Carrying a lower bound's operators from one geometry to the next: 6 electrons in 6 orbitals of the molecule C=C1C=N1 with its C1–C2 bond stretched to 2.15 Å

The molecule C₃H₃N (SMILES C=C1C=N1, with its heavy atoms numbered from the left), with its C1–C2 bond stretched from 1.30 to 2.15 Å. Bond lengths in Å: C2–C3 1.40; C3–N 1.28; C2–N 1.45. We keep 6 electrons in 6 delocalized RHF/6-31G orbitals, named by their main parts, and freeze the other 22. Filled in the mean field: 1 = σ(C2–N), 2 = π(C2–C3–N), 3 = p(C1). Empty: 4 = π*(C3–N) + p(C2), 5 = π*(C3–N) − p(C2), 6 = σ*(C2–N).

Let a_p and b_p remove an up and a down electron from orbital p, and E_pq = a_p†a_q + b_p†b_q. Then H = Σ h_pq E_pq + ½ Σ (pq|rs) (E_pq E_rs − δ_qr E_ps) is defined by these rounded integrals, with h_pq = h_qp and (pq|rs) = (qp|rs) = (rs|pq). Any others are set to zero. That can drop small repulsion integrals, apart from their mean field, which we add to h. With that and the rounding, this H is only a model of the active space. Energies are in millihartree.
h11 = −2798, h22 = −2266, h33 = −1494, h44 = −2006, h55 = −1776, h66 = −1937, h16 = 69, h23 = 33, h24 = 111, h25 = 183, h34 = −145, h35 = 63, h45 = −10
(11|11) = 682, (11|22) = 452, (11|33) = 206, (11|44) = 485, (11|55) = 404, (11|66) = 628, (22|22) = 451, (22|33) = 182, (22|44) = 429, (22|55) = 418, (22|66) = 439, (33|33) = 474, (33|44) = 226, (33|55) = 210, (33|66) = 220, (44|44) = 471, (44|55) = 395, (44|66) = 492, (55|55) = 458, (55|66) = 414, (66|66) = 633
(12|12) = 26, (14|14) = 17, (15|15) = 16, (16|16) = 170, (23|23) = 10, (24|24) = 110, (25|25) = 96, (26|26) = 14, (34|34) = 34, (35|35) = 22, (36|36) = 2, (45|45) = 91, (46|46) = 27, (56|56) = 14
(11|16) = −47, (11|23) = −16, (11|24) = −60, (11|25) = −82, (11|34) = 66, (11|35) = −29, (11|45) = 11, (22|16) = −44, (22|23) = −27, (22|24) = −39, (22|25) = 5, (22|34) = 52, (22|35) = −33, (22|45) = 51, (33|16) = 31, (33|23) = 26, (33|24) = 17, (33|25) = −20, (33|34) = −65, (33|35) = 50, (33|45) = −50, (44|16) = −31, (44|23) = −14, (44|24) = −48, (44|25) = −61, (44|34) = 57, (44|35) = −25, (44|45) = 9, (55|16) = 23, (55|23) = −12, (55|24) = 37, (55|25) = 38, (55|34) = 40, (55|35) = −44, (55|45) = 11, (66|16) = −2, (66|23) = −8, (66|24) = −33, (66|25) = −84, (66|34) = 67, (66|35) = −34, (66|45) = −18
(12|14) = −8, (12|15) = −19, (12|26) = −4, (12|36) = 5, (12|46) = 23, (12|56) = −3, (13|14) = 4, (13|26) = 3, (13|56) = −3, (14|15) = 2, (14|26) = 15, (14|46) = −5, (14|56) = −13, (15|36) = −5, (15|46) = −19, (15|56) = 7, (16|23) = 26, (16|24) = 100, (16|25) = −2, (16|34) = −5, (16|35) = −16, (16|45) = −88, (23|24) = 22, (23|25) = −10, (23|34) = −7, (23|35) = 2, (23|45) = −28, (24|25) = 33, (24|34) = −9, (24|35) = −19, (24|45) = −66, (25|34) = −18, (25|35) = −6, (25|45) = 42, (26|46) = −2, (26|56) = −12, (34|35) = −22, (34|45) = 3, (35|45) = 5, (36|46) = 6, (36|56) = −2, (46|56) = −6

E₀ is the lowest energy of this finite-basis H for 6 electrons with total spin 0. ⟨H⟩ is linear in the moments γ_pq = ⟨E_pq⟩ and Γ(pq|rs) = ⟨E_pq E_rs⟩ − δ_qr γ_ps, the spin-free one- and two-electron reduced density matrices (RDMs). As H is real, we can take the state to be real, with γ_pq = γ_qp and Γ(pq|rs) = Γ(rs|pq) = Γ(qp|sr). Minimizing ⟨H⟩ over all values of the moments that meet a chosen set of necessary conditions is a semidefinite program, and gives a lower bound (the variational 2-RDM method, or bootstrap).

Our operators are the excitations E_pq, the triplet excitations M_pq = √6 b_p†a_q, the singlet pairs S_pq = b_q a_p + b_p a_q, the triplet pairs T_pq = √6 a_q a_p, the hole pairs S† and T†, and c_p = √2 a_p and c†. The square roots only clear fractions. Averaging a state over all directions of its spin leaves γ and Γ unchanged, so we always do so, for trial states too. Then γ and Γ determine the averages of our operators' products. Normal ordering gives
⟨E_pq†E_rs⟩ = δ_pr γ_qs + Γ(qp|rs)
⟨M_pq†M_rs⟩ = 3δ_pr γ_qs − Γ(qp|rs) − 2Γ(qs|rp)
⟨S_pq†S_rs⟩ = Γ(pr|qs) + Γ(ps|qr)
For holes, add 2δ_pq w_rs + 2δ_rs w_pq − δ_ps w_rq − δ_rq w_ps to each Γ(pq|rs), where w = δ − γ.

The N-representability conditions that we impose are:
- Sum rules, two for the number of electrons and one for the total spin: Σ γ_pp = 6, Σ_r Γ(pq|rr) = 5γ_pq and Σ_r Γ(pr|rq) = −γ_pq.
- Box bounds: 0 ≤ γ_pp ≤ 2, 0 ≤ Γ(pp|qq) ≤ 4, and any other γ is within ±1 and Γ within ±2.
- ⟨A†A⟩ ≥ 0 for each single operator A above.
- The square O†O has ⟨O†O⟩ ≥ 0 for every real combination O of the operators in a chosen basis, so that their moment matrix ⟨A†B⟩ is positive semidefinite. It has a block for each type of operator, and the constant 1 counts as type E. Complete blocks give the P (S, T), Q (S†, T†) and G (E, M) conditions.

This H is small enough to diagonalize, so we do that first. To make a trial state, we take the main kets of the exact lowest state, and optimize and round their amplitudes. This trial state, which we don't normalize, gives an upper bound. In its kets, pq creates the singlet pair a_p†b_q† + a_q†b_p†, and pp creates a_p†b_p†.
ψ = 200|11 22 33⟩ − 22|11 33 44⟩ − 20|11 33 55⟩ − 18|22 33 66⟩ − 12|11 22 44⟩ + 11|11 22 34⟩ − 10|11 33 45⟩ − 8|11 23 45⟩ − 8|16 24 33⟩ + 7|11 22 45⟩ − 6|11 22 35⟩ − 6|11 22 55⟩ − 4|11 23 44⟩ + 4|12 33 46⟩ + 3|11 44 55⟩ − 3|22 33 44⟩ + 3|33 44 66⟩ − 2|11 34 55⟩ + 2|11 35 44⟩ − 2|13 22 56⟩ − 2|16 33 45⟩ + 2|33 55 66⟩ − |22 34 66⟩ + |23 45 66⟩ + |33 45 66⟩
Its energy is U ≈ −8287.835, and its correlation energy, counted from its first ket, is 67. The orbitals hold 1.97, 1.93, 1.97, 0.06, 0.04 and 0.03 electrons. By the gap we mean U minus the lower bound, and by a gain or loss a rise or fall of the lower bound. We also solve with complete blocks beforehand, and use that bound and E₀ to judge our progress and decide when to stop.

We start from the 111 operators that come nearest to annihilating ψ, and add 8 by a quick search that, after each solve, takes the candidate with the highest estimated gain per operator. That gives this basis:
Block E: all but the constant, E11, E22, E33, E41, E51, E52, E61, E62 and E63
Block M: all but M41, M43, M51, M52, M53, M61, M62 and M63
Block S: all but S11, S12, S23 and S33
Block S†: all but S45†, S46†, S56† and S66†
Block T: all but T12, T13 and T23
Block T†: all but T45†, T46† and T56†
Block c: c4, c5, c6
Block c†: c1†, c2†, c3†
The bound is then −8702.

At each step we look for single operators or small groups that would rule out the current minimizer, and shortlist them, mainly by cheap estimates that use ψ. We try each candidate by solving again, and keep the one that raises the bound most per operator. Those that we show or work through are picked afterwards: the winner, and a sample that favours large gains and violations. Choices are made before rounding, and ties or very near ties are broken arbitrarily. Gains, losses and computed bounds follow from the rounded gaps, so a very small gain or loss shows as zero. Moments, matrix entries, weights and other diagnostics are each rounded from unrounded values, so they can disagree in the last digits, or show as zero when small. Numbers are computed in floating point unless they are called proved. Proved bounds are rounded outwards, and the windows between them come from the printed numbers, as do percentages. By the minimizer we mean the optimal moments, taken near their analytic centre if they aren't unique.

In tables, O combines the new operators, and perhaps some already in the basis, so that its square has a negative average at the minimizer.

Steps 1 to 5, showing only what we keep:
step | gap | add | O | ⟨O†O⟩ | in ψ | gain
1 | 414 | E61 | E25 − 0.6 E61 | −1.6 | 0.74 | 320
2 | 93.7 | S45† | S11† + 0.8 S45† | −5.3 | 1.3 | 33.3
3 | 60.4 | S66† | S33† + 0.7 S66† | −3.7 | 1.9 | 11.9
4 | 48.5 | E11, E33 | E66 − 0.9 E33 + 0.8 E11 − 0.8 E55 | −0.28 | 0.088 | 19.9
5 | 28.59 | M61 | M16 + 0.5 M24 − 0.2 M42 − 0.2 M61 | −0.15 | 0.16 | 6.82

With 6 operators added, the gap is 21.77. We stop here, and accept this gap against the 11.08 that complete blocks would leave. We try removing each operator in turn, and drop 50 that add little. We keep these, with a gap of 23.43:
Block E: all but the constant, E15, E22, E36, E41, E51, E52, E62 and E63
Block M: M16, M22, M23, M24, M25, M26, M31, M32, M33, M34, M35, M42, M44, M45, M54, M55, M61, M66
Block S: all but S11, S12, S14, S15, S23, S26, S33, S36 and S46
Block S†: all but S13†, S14†, S26†, S36†, S46† and S56†
Block T†: T24†, T25†

The dual solution is a certificate: it writes ⟨H⟩ as the bound plus nonnegative terms, such as weighted squares. A term's slack is its value in ψ, so the slacks add up to the gap and show where the bound, or ψ, falls short. In a tight certificate, an operator's square can therefore have a large weight only if the operator nearly annihilates ψ. A certificate's split into squares isn't unique, so squares that we quote in different places can come from different splits.

The sum-of-squares certificate for the conditions that we chose, rounded to rational numbers and verified in exact arithmetic, proves E₀ ≥ −8311.27. These are some of its main squares:
weight | operator | slack
414 | E16 + 0.24 E24 − 0.18 E45 + 0.17 E42 + … | 2.9
86 | S22† − 0.36 S23† + 0.21 S25† + 0.16 S55† + … | 1.8
81 | M16 + 0.36 M22 + 0.32 M44 + 0.29 M33 + … | 1.1
63 | E24 − 0.57 E45 + 0.3 E32 − 0.25 E25 + … | 1.1
To see why E16 and E42 go together, note that E16|16 24 33⟩ = 2 E42|11 22 33⟩ and E16|12 33 46⟩ = −E42|11 22 33⟩. In ψ, |16 24 33⟩, |12 33 46⟩ and |11 22 33⟩ have amplitudes −8, 4 and 200, so they cancel in E16 + 0.1 E42. Its square averages to 0.017 in ψ, against 0.036 for E16 alone.
Note that S22†|11 33 55⟩ = S55†|11 22 33⟩. These kets have amplitudes −20 and 200 in ψ, so they cancel in S22† + 0.1 S55†. Its square averages to 0.069 in ψ, against 0.11 for S22† alone.
Since M16 takes an electron from the nearly empty σ*(C2–N), it nearly annihilates ψ, and its square averages to only 0.051 there.

With the trial state, we have proved −8311.27 ≤ E₀ ≤ −8287.83, a window of 23.44, or 35% of ψ's correlation energy. Our earlier diagonalization gave E₀ ≈ −8289.39, so the lower bound is off by 21.88 and the upper by 1.56.

The next geometry: 6 electrons in 6 orbitals of the molecule C=C1C=N1 with its C1–C2 bond stretched to 2.55 Å. We number each geometry's orbitals to match the last as well as we can, by their names, integrals and mean-field density, and carry each operator over by those numbers. H now has these integrals:
h11 = −2705, h22 = −2200, h33 = −1418, h44 = −1962, h55 = −1712, h66 = −1840, h16 = 88, h23 = 17, h24 = 141, h25 = 162, h34 = −54, h35 = 24, h45 = −3
(11|11) = 682, (11|22) = 453, (11|33) = 165, (11|44) = 500, (11|55) = 407, (11|66) = 623, (22|22) = 453, (22|33) = 147, (22|44) = 442, (22|55) = 421, (22|66) = 436, (33|33) = 528, (33|44) = 168, (33|55) = 166, (33|66) = 178, (44|44) = 497, (44|55) = 408, (44|66) = 502, (55|55) = 473, (55|66) = 422, (66|66) = 628
(12|12) = 25, (14|14) = 18, (15|15) = 16, (16|16) = 168, (23|23) = 2, (24|24) = 117, (25|25) = 96, (26|26) = 14, (34|34) = 6, (35|35) = 5, (45|45) = 93, (46|46) = 27, (56|56) = 15
(11|16) = −52, (11|23) = −8, (11|24) = −69, (11|25) = −78, (11|34) = 27, (11|35) = −14, (11|45) = 2, (22|16) = −45, (22|23) = −12, (22|24) = −44, (22|25) = 10, (22|34) = 21, (22|35) = −15, (22|45) = 44, (33|16) = 24, (33|23) = 12, (33|24) = 16, (33|25) = −17, (33|34) = −34, (33|35) = 30, (33|45) = −31, (44|16) = −38, (44|23) = −8, (44|24) = −60, (44|25) = −58, (44|34) = 26, (44|35) = −14, (44|45) = 4, (55|16) = 31, (55|23) = −6, (55|24) = 43, (55|25) = 37, (55|34) = 18, (55|35) = −21, (55|45) = −3, (66|23) = −5, (66|24) = −35, (66|25) = −81, (66|34) = 27, (66|35) = −16, (66|45) = −32
(12|14) = −9, (12|15) = −18, (12|26) = −5, (12|36) = 2, (12|46) = 23, (12|56) = −4, (14|15) = 2, (14|26) = 15, (14|46) = −6, (14|56) = −12, (15|36) = −2, (15|46) = −19, (15|56) = 8, (16|23) = 10, (16|24) = 102, (16|25) = −7, (16|34) = −2, (16|35) = −6, (16|45) = −87, (23|24) = 8, (23|25) = −5, (23|45) = −10, (24|25) = 31, (24|34) = −4, (24|35) = −7, (24|45) = −65, (25|34) = −7, (25|35) = −2, (25|45) = 50, (26|46) = −2, (26|56) = −12, (34|35) = −4, (34|45) = −2, (35|45) = 4, (36|46) = 2, (46|56) = −8

As before, we first diagonalize H, solve with complete blocks, and make a trial state:
ψ = 200|11 22 33⟩ − 24|11 33 44⟩ − 20|11 33 55⟩ − 18|22 33 66⟩ − 9|11 33 45⟩ − 9|16 24 33⟩ + 4|12 33 46⟩ + 4|33 44 66⟩ − 3|22 33 44⟩ − 2|11 23 45⟩ − 2|11 25 33⟩ − 2|11 33 66⟩ + 2|16 22 33⟩ + 2|16 25 33⟩ − 2|16 33 45⟩ + 2|33 55 66⟩ + |24 33 66⟩ + |33 45 66⟩
Its energy is U ≈ −8039.622, and its correlation energy, counted from its first ket, is 63. The orbitals hold 1.97, 1.93, 2.00, 0.05, 0.02 and 0.03 electrons.

With the same 75 operators, the bound is −8052.08 and the gap is 12.46. This is what removing some of them would lose, for the last H and for this one:
operator | loss before | loss now
E12 | 1.20 | 1.72
E46 | 0.33 | 0.14
E55 | 62.3 | 58.2
S22† | 19.8 | 11.61
S23† | 28.9 | 10.14
S33† | 31.2 | 3.92
S35† | 2.37 | 0.71

If a square averages to −v at the minimizer, forcing it up to zero should raise the bound by about kv²/2, where k is its stiffness. A new operator often gains more than that, since it allows other squares too. One extra solve gives the stiffness of every square: 1/k = gᵀ(∇²Φ)⁻¹g, where g is the gradient of that average with respect to the independent moments, and Φ = −μ Σ log det is the interior-point solver's barrier, summed over the blocks and scalar inequalities, at the central path's point with μ = gap/200.

Step 1. The gap is 12.46. We try 30 candidates, and show 11.
(a) The minimizer has Γ(22|66) = 0.076 (0.044 in ψ), Γ(16|24) = −0.27 (−0.21 in ψ; coefficient 204 in ⟨H⟩, counting every term with this moment), γ11 = 1.96, γ66 = 0.039, Γ(11|44) = 0.09, Γ(14|26) = −0.01, Γ(14|41) = −0.06 and Γ(26|62) = −0.039. For O = M26 − 0.1 M41,
⟨O†O⟩ = [3γ66 − 2Γ(22|66) − Γ(26|62)] + 0.01[3γ11 − 2Γ(11|44) − Γ(14|41)] + 0.2[Γ(14|26) + 2Γ(16|24)] = 0.004 + 0.058 − 0.110 = −0.048, against 0.012 in ψ.
Adding M41 would give the enlarged matrix the lowest eigenvalue −0.048, whose eigenvector's square has stiffness 580, which suggests a gain of 0.67. It gains 0.49.
(b) The minimizer has Γ(11|22) = 3.799 (3.815 in ψ) and Γ(16|24) = −0.27 (−0.21 in ψ; coefficient 204 in ⟨H⟩). For A = S12† and B = S46†,
⟨A†A⟩ = 2 − γ11 − γ22 + Γ(11|22) + Γ(12|21) = 0.014
⟨A†B⟩ = Γ(14|26) + Γ(16|24) = −0.28, ⟨B†B⟩ = 2 − γ44 − γ66 + Γ(44|66) + Γ(46|64) = 1.94
So O = A + 0.1B has ⟨O†O⟩ = −0.023, against 0.0019 in ψ.
Adding S46† would give eigenvalue −0.034 and stiffness 1400, so we expect 0.81. It gains 0.83.
(c) The minimizer has Γ(45|66) = 0.029 (−0.002 in ψ; coefficient −64 in ⟨H⟩) and Γ(66|66) = 0.004 (0.017 in ψ). For A = E66, B = E45, C = E11 and D = 1,
⟨A†A⟩ = γ66 + Γ(66|66) = 0.043
⟨A†B⟩ = Γ(45|66) = 0.0288, ⟨B†B⟩ = γ55 + Γ(45|54) = 0.023
⟨A†C⟩ = Γ(11|66) = 0.015, ⟨B†C⟩ = Γ(11|45) = 0.012, ⟨C†C⟩ = γ11 + Γ(11|11) = 3.911
⟨A†D⟩ = γ66 = 0.0395, ⟨B†D⟩ = γ45 = 0.0179, ⟨C†D⟩ = γ11 = 1.961, ⟨D†D⟩ = 1
So O = A − 0.6B + 0.5C − D has ⟨O†O⟩ = −0.016, against 0.024 in ψ.
Adding the constant would give eigenvalue −0.010 and stiffness 4200, so we expect 0.21. It gains 1.40.
Gains from other candidates: E22 → 1.40; E36 → 0.02; E41 → 0.21; E52 → 1.37; M53 → 0.37; S11 → 1.15; S46 → 0.14; T16 and T24 → 0.35.
We keep the constant.

With 1 operator added, the gap is 11.06. We stop here, and accept this gap against the 4.82 that complete blocks would leave. We try removing each operator in turn, and drop 13 that add little. We keep these, with a gap of 11.86:
Block E: all but E15, E22, E36, E41, E51, E52, E62, E63 and E65
Block M: M16, M22, M23, M24, M25, M33, M35, M42, M44, M45, M54, M55, M61, M66
Block S: S16, S22, S24, S25, S34, S44, S45, S55, S66
Block S†: all but S12†, S13†, S14†, S15†, S24†, S26†, S36†, S46† and S56†

The sum-of-squares certificate for the conditions that we chose, rounded to rational numbers and verified in exact arithmetic, proves E₀ ≥ −8051.49. These are some of its main squares:
weight | operator | slack
420 | E16 + 0.26 E24 − 0.17 E45 − 0.18 + … | 1.4
105 | E24 + 0.34 E33 − 0.32 E25 − 0.58 + … | 0.7
74 | S22† + 0.18 S25† + 0.16 S11† − 0.15 S23† + … | 0.8
72 | S55 + 0.55 S25 + 0.47 S45 + 0.34 S44 + … | 0.4
Since E16 takes an electron from the nearly empty σ*(C2–N), it nearly annihilates ψ, and its square averages to only 0.041 there.

With the trial state, we have proved −8051.49 ≤ E₀ ≤ −8039.62, a window of 11.87, or 19% of ψ's correlation energy. Our earlier diagonalization gave E₀ ≈ −8040.32, so the lower bound is off by 11.17 and the upper by 0.70.

Here is a summary, with the gap that each H has if we give it the final basis, or complete blocks:
C1–C2 in Å | gap at first | added | dropped | kept | gap then | with the final basis | with complete blocks
2.15 | 414 | 6 | 50 | 75 | 23.43 | 24.94 | 11.08
2.55 | 12.46 | 1 | 13 | 63 | 11.86 | 11.86 | 4.82